Counting the bound states of a sech-type well in three-dimensional hyperbolic space

(a) A particle in three-dimensional hyperbolic space of curvature −1 has H = −∇² + V with V = −8 sech²r + 4 sech⁴r (ħ²/2m = 1), where r is the distance from a fixed point. How many levels E₀ < E₁ < … lie below the continuum among radial states? Also enclose the highest of them.
(b) As in (a), with V = −8 sech²r + 6 sech⁴r.

Bounds are rounded outwards (lower ones down, upper ones up). Gaps and percentages come from the rounded numbers as printed.

(a) All levels below are those among radial states. Here ∇²ψ = ψ″ + 2ψ′ coth r, with weight sinh²r. Put y = sech²r ∈ (0, 1], so that y′ = −2y tanh r, tanh²r = 1 − y and V = 4y² − 8y. The continuum starts at 1, which is also the min–max value of any level that doesn't exist.

The Pöschl–Teller potential V₀ = −12y has levels eₙ = 1 − (2 − 2n)² for n < 1, and a continuum from 1. Since
  V − V₀ = 4y + 4y² ≥ 0
min–max gives E₁ ≥ 1. So there is at most one level among radial states.

The state ψ = (sech r)^a has ⟨yⁿ⁺¹⟩/⟨yⁿ⟩ = 2(a + n − 1)/(2a + 2n + 1), and kinetic energy 3a²/(2a + 1). So ⟨H⟩ = 3a²/(2a + 1) − 16(a − 1)/(2a + 1) + 16a(a − 1)/((2a + 1)(2a + 3)), which has a minimum near a = 1.82, and a = 7/4 gives E₀ ≤ 49/24 − 8/3 + 28/39 = 29/312 < 0.093. That is below 1, so the count among radial states is exactly one.

For real W(r), integrating ‖ψ′ + Wψ‖² by parts gives H = A†A + U, with A = d/dr + W and U = V + div W − W², where div W = W′ + 2W coth r. As A†A ≥ 0, E₀ ≥ inf U, and a number lies under U if the difference can be written with no negative term. With W = a tanh r, U = 2a − a² + (a² + a − 8)y + 4y², and inf U is largest near a = 1.83. For W = (5/3) tanh r,
  div W = 10/3 + 5y/3 and W² = 25/9 − 25y/9
  U = 5/9 − 32y/9 + 4y²
  U + 19/81 = 64/81 − 32y/9 + 4y² = 4(y − 4/9)² ≥ 0
so E₀ ≥ −19/81 > −0.235.

So −0.235 ≤ E₀ ≤ 0.093, a gap of 36% of its binding energy (0.921). Numerically (uncertified) E₀ ≈ 0.0795. On the same scale the lower bound misses it by 34%, and the upper by 1.5%.

(b) Put y = sech²r ∈ (0, 1], so that y′ = −2y tanh r, tanh²r = 1 − y and V = 6y² − 8y.

The Pöschl–Teller potential V₀ = −12y has levels eₙ = 1 − (2 − 2n)² for n < 1, and a continuum from 1. Since
  V − V₀ = 4y + 6y² ≥ 0
min–max gives E₁ ≥ 1. So there is at most one level among radial states.

Take ψ = (1 − y/3)φ with φ = (sech r)^(7/4), so that ψ′/φ = (5y/4 − 7/4) tanh r. Averaging over the normalized φ², ⟨yⁿ⁺¹⟩/⟨yⁿ⟩ = (4n + 3)/(4n + 9), so ⟨y⟩ = 1/3, ⟨y²⟩ = 7/39, ⟨y³⟩ = 77/663 and ⟨y⁴⟩ = 55/663. Then
  norm = ⟨1 − 2y/3 + y²/9⟩ = 1 − 2/9 + 7/351 = 280/351
  kinetic = ⟨49/16 − 119y/16 + 95y²/16 − 25y³/16⟩ = 49/16 − 119/48 + 665/624 − 1925/10608 = 973/663
  potential = ⟨−8y + 34y²/3 − 44y³/9 + 2y⁴/3⟩ = −8/3 + 238/117 − 3388/5967 + 110/1989 = −6832/5967
and E₀ ≤ (973/663 − 6832/5967)/(280/351) = 55/136 < 0.40442. That is below 1, so the count among radial states is exactly one.

With W = (a + by) tanh r, U = 2a − a² + (a² − 2ab + a − 8)y + (2ab − b² + 3b + 6)y² + b²y³, and inf U is largest near a = 1.78 and b = −0.908. For W = (89/50 − 9y/10) tanh r,
  div W = 89/25 + 89y/50 − 27y²/10 and W² = 7921/2500 − 15931y/2500 + 2007y²/500 − 81y³/100
  U = 979/2500 + 381y/2500 − 357y²/500 + 81y³/100
  U − 97/250 = (y − 9/20)²(3/200 + 81y/100) + 9/16000 + 3y/1600 ≥ 0
so E₀ ≥ 97/250 = 0.388.

So 0.38800 ≤ E₀ ≤ 0.40442, a gap of 2.8% of its binding energy (0.596). Numerically (uncertified) E₀ ≈ 0.404123. On the same scale the lower bound misses it by 2.7%, and the upper by 0.050%.